Choosing moments to bound the energy of a nine-site piece of the triangular lattice in the extended Hubbard model

The sites, with one orbital each, lie on a triangular grid:

 1   2
   3   4   5   6
         7   8
           9

The 14 nearest-neighbour bonds are 1–2–3–4–5–6, 7–8–9, 1–3, 2–4, 4–7, 5–7, 5–8, 6–8 and 7–9. The Hamiltonian is H = −t Σ hᵢⱼ + U Σ nᵢ↑nᵢ↓ + V Σ (nᵢ − 1)(nⱼ − 1), where hᵢⱼ = Σσ (c†ᵢσ cⱼσ + h.c.) hops along a bond. Here t = 1, U = 4 and V = 1.5 on the bonds, so energies are in units of t.

E₀ is the lowest energy of this finite lattice model with nine electrons. Which of nine families of constraints raise a lower bound on it most cheaply?

Bounds are rounded outwards (lower ones down, upper ones up), and in the table of candidates, shares between 1.5% and 2% are rounded down. Unless stated otherwise, gaps and percentages come from the printed numbers.

The one-electron levels are −3.382, −2.389, −0.618, −0.442, 0.783, 1, 1.430, 1.618 and 2, so nine free electrons leave an open shell, with one in the orbital at 0.783, at a total of −12.88. With the interaction, the best determinant found gives E₀ ≤ −6.900, and a Lanczos vector of spin 1/2 over 15,876 determinants gives E₀ ≤ −7.798. Their difference, 0.898, serves as the correlation energy.

A ground state chosen with total Sᶻ = ½ makes the matrix ⟨A†B⟩ positive semidefinite for A, B in any list of operators, and has ⟨A†(Σnᵢ − 9)⟩ = ⟨A†(Sᶻ − ½)⟩ = 0, so the least ⟨H⟩ under these conditions is a lower bound. The first list has 1, cᵢσ, nᵢ, nᵢ↑nᵢ↓, cᵢ↑cᵢ↓, the spins Sᵢ and their adjoints. Averaging over the four permutations of the sites that preserve H leaves 256 unknown moments, and the bound is −12.644. No state has the optimal moments found. They make site 8 empty, single and double with probabilities p₀ = 0.000, p₁ = 1.000 and p₂ = 0.000, for which Cauchy–Schwarz limits √(⟨h₅₈⟩² + ⟨h₆₈⟩² + ⟨h₇₈⟩² + ⟨h₈₉⟩²) to √(8p₁)(√p₀ + √p₂) = 0.00, yet they have √(0.540² + 1.183² + 0.540² + 1.183²) = 1.84.

At site 2 the equations of motion are
  [c₂↑, H] = −c₁↑ − c₃↑ − c₄↑ + 4n₂↓c₂↑ + φc₂↑,
  [n₂↓c₂↑, H] = 4n₂↓c₂↑ + φn₂↓c₂↑ − (n₂↓c₁↑ − S⁻₂c₁↓ + c†₁↓c₂↑c₂↓) − (n₂↓c₃↑ − S⁻₂c₃↓ + c†₃↓c₂↑c₂↓) − (n₂↓c₄↑ − S⁻₂c₄↓ + c†₄↓c₂↑c₂↓),
where φ = 1.5(n₁ − 1) + 1.5(n₃ − 1) + 1.5(n₄ − 1) is the potential of the other sites.
They suggest some of these nine candidates, each taken together with adjoints, spin-rotated images and i ↔ j:
- Hubbard operators: nᵢ↓cᵢ↑ on the 9 sites
- hops: Σσ c†ᵢσ cⱼσ on the 14 bonds
- spin-flip hops: c†ᵢ↑cⱼ↓ on the 14 bonds
- spin-dressed electrons: Sᶻᵢcⱼ↑ + S⁻ᵢcⱼ↓ on the 14 bonds
- pair-dressed holes: c†ⱼ↓cᵢ↑cᵢ↓ on the 14 bonds
- spin twists: Sᵢ×Sⱼ on the 14 bonds
- assisted hops: Σσ (nᵢ,−σ − ½)c†ᵢσ cⱼσ on the 14 bonds
- distant spin dressings: Sᶻᵢcₖ↑ + S⁻ᵢcₖ↓ on the 11 pairs i, k two bonds apart
- three-site density matrices: ρ ⪰ 0 on the 21 connected triples

Each round tries every candidate left. The table gives the share of the remaining gap that it closes, and in brackets the moments that it adds. Of those that close at least 2% and a third of the round's largest share, the best per added moment is kept. A row ends when its family is kept. We stop after six rounds. Figures for sets whose bounds aren't printed use unrounded values.

candidate | round 1 | round 2 | round 3 | round 4 | round 5 | round 6
Hubbard operators | 49% (108)
hops | 42% (235) | 24% (207)
spin-flip hops | 4% (425) | 0.2% (397) | 54% (424)
spin-dressed electrons | <0.1% (488) | 14% (584) | 47% (538) | 21% (474)
pair-dressed holes | 25% (415) | 7% (545) | 17% (505) | 10% (456) | 17% (784) | 13% (709)
spin twists | 0% (114) | 0% (114) | 2% (196) | 1% (368) | 1.5% (270) | 1% (345)
assisted hops | 31% (586) | 6% (536) | 29% (677) | 29% (889) | 22% (826)
distant spin dressings | <0.1% (327) | 3% (410) | 14% (400) | 6% (349) | 9% (698) | 6% (664)
three-site density matrices | 61% (1713) | 40% (1635) | 56% (1527) | 31% (1375) | 22% (1193) | 17% (924)

round | added | moments | largest block | seconds for the kept set | E₀ ≥ | gap/correlation energy
1 | Hubbard operators | 364 | 17 | 0.1 | −10.270 | 275%
2 | hops | 571 | 31 | 0.4 | −9.686 | 210%
3 | spin-flip hops | 995 | 45 | 1.0 | −8.670 | 97%
4 | spin-dressed electrons | 1469 | 45 | 2.7 | −8.483 | 76%
5 | assisted hops | 2295 | 73 | 7.9 | −8.334 | 60%
6 | three-site density matrices | 3219 | 73 | 20 | −8.242 | 49%

The spin-flip hops work together with the hops: they raise the bound by 0.005 in round 2, but by 1.016 in round 3. Once the spin-flip hops are in, the gain from spin-dressed electrons falls from 0.888 to 0.187. Leaving one family out of the final set multiplies its gap by 1.06 (Hubbard operators), 2.8 (hops), 1.19 (spin-flip hops), 1.09 (spin-dressed electrons), 1.20 (assisted hops) and 1.21 (three-site density matrices).

Here are some uncertified moments of the optima found, beside the symmetry-averaged trial state's. Some spin correlations are left out.

moment | round 1 | round 2 | round 6 | trial state
⟨n₁⟩ | 1.046 | 1.021 | 1.040 | 0.902
⟨n₂⟩ | 0.953 | 0.983 | 0.959 | 1.077
⟨n₄⟩ | 1.061 | 1.032 | 1.057 | 0.997
⟨n₅⟩ | 0.958 | 0.967 | 0.960 | 0.960
⟨n₆⟩ | 1.070 | 1.061 | 1.067 | 1.052
⟨n₈⟩ | 0.929 | 0.924 | 0.930 | 0.924
⟨n₁↑n₁↓⟩ | 0.161 | 0.135 | 0.147 | 0.104
⟨n₂↑n₂↓⟩ | 0.091 | 0.119 | 0.123 | 0.155
⟨n₄↑n₄↓⟩ | 0.269 | 0.234 | 0.222 | 0.184
⟨n₅↑n₅↓⟩ | 0.158 | 0.155 | 0.158 | 0.171
⟨n₆↑n₆↓⟩ | 0.166 | 0.158 | 0.184 | 0.185
⟨n₈↑n₈↓⟩ | 0.133 | 0.131 | 0.146 | 0.156
⟨h₁₂⟩ | 0.940 | 0.943 | 0.870 | 1.101
⟨h₂₃⟩ | 0.808 | 0.731 | 0.748 | 0.154
⟨h₂₄⟩ | 0.737 | 0.774 | 0.669 | 0.600
⟨h₄₅⟩ | 0.948 | 0.917 | 0.960 | 1.024
⟨h₅₆⟩ | 1.039 | 1.052 | 1.065 | 1.134
⟨h₅₇⟩ | 0.672 | 0.653 | 0.618 | 0.505
⟨h₅₈⟩ | 0.618 | 0.646 | 0.528 | 0.491
⟨S₁·S₂⟩ | – | – | −0.163 | −0.274
⟨S₂·S₃⟩ | – | – | −0.090 | 0.144
⟨S₂·S₄⟩ | – | – | −0.088 | −0.082
⟨S₄·S₅⟩ | – | – | −0.150 | −0.166
⟨S₅·S₆⟩ | – | – | −0.201 | −0.209
⟨S₅·S₇⟩ | – | – | −0.038 | 0.005

With the multipliers checked in interval arithmetic, the families kept give −8.242 ≤ E₀ ≤ −7.798. For other values of V, here is the bracket with the first list and Hubbard operators, and the share of it that one more family closes. Families that would need 1800 moments or more in the original model are left out.

V | 0 | 0.5 | 1 | 2 | 4
E₀ ≤ | −6.115 | −6.599 | −7.154 | −8.602 | −14.771
E₀ ≥ | −7.521 | −8.267 | −9.166 | −11.665 | −20.591
hops | 0.5% | 11% | 19% | 26% | 32%
spin-flip hops | 0% | <0.1% | 0.1% | 0.5% | 4%
spin-dressed electrons | 65% | 45% | 27% | 6% | 3%
pair-dressed holes | 9% | 10% | 9% | 4% | 7%
spin twists | 0% | 0% | 0% | 0% | 0%
assisted hops | 11% | 12% | 9% | 3% | 5%
distant spin dressings | 12% | 9% | 5% | 2% | 1%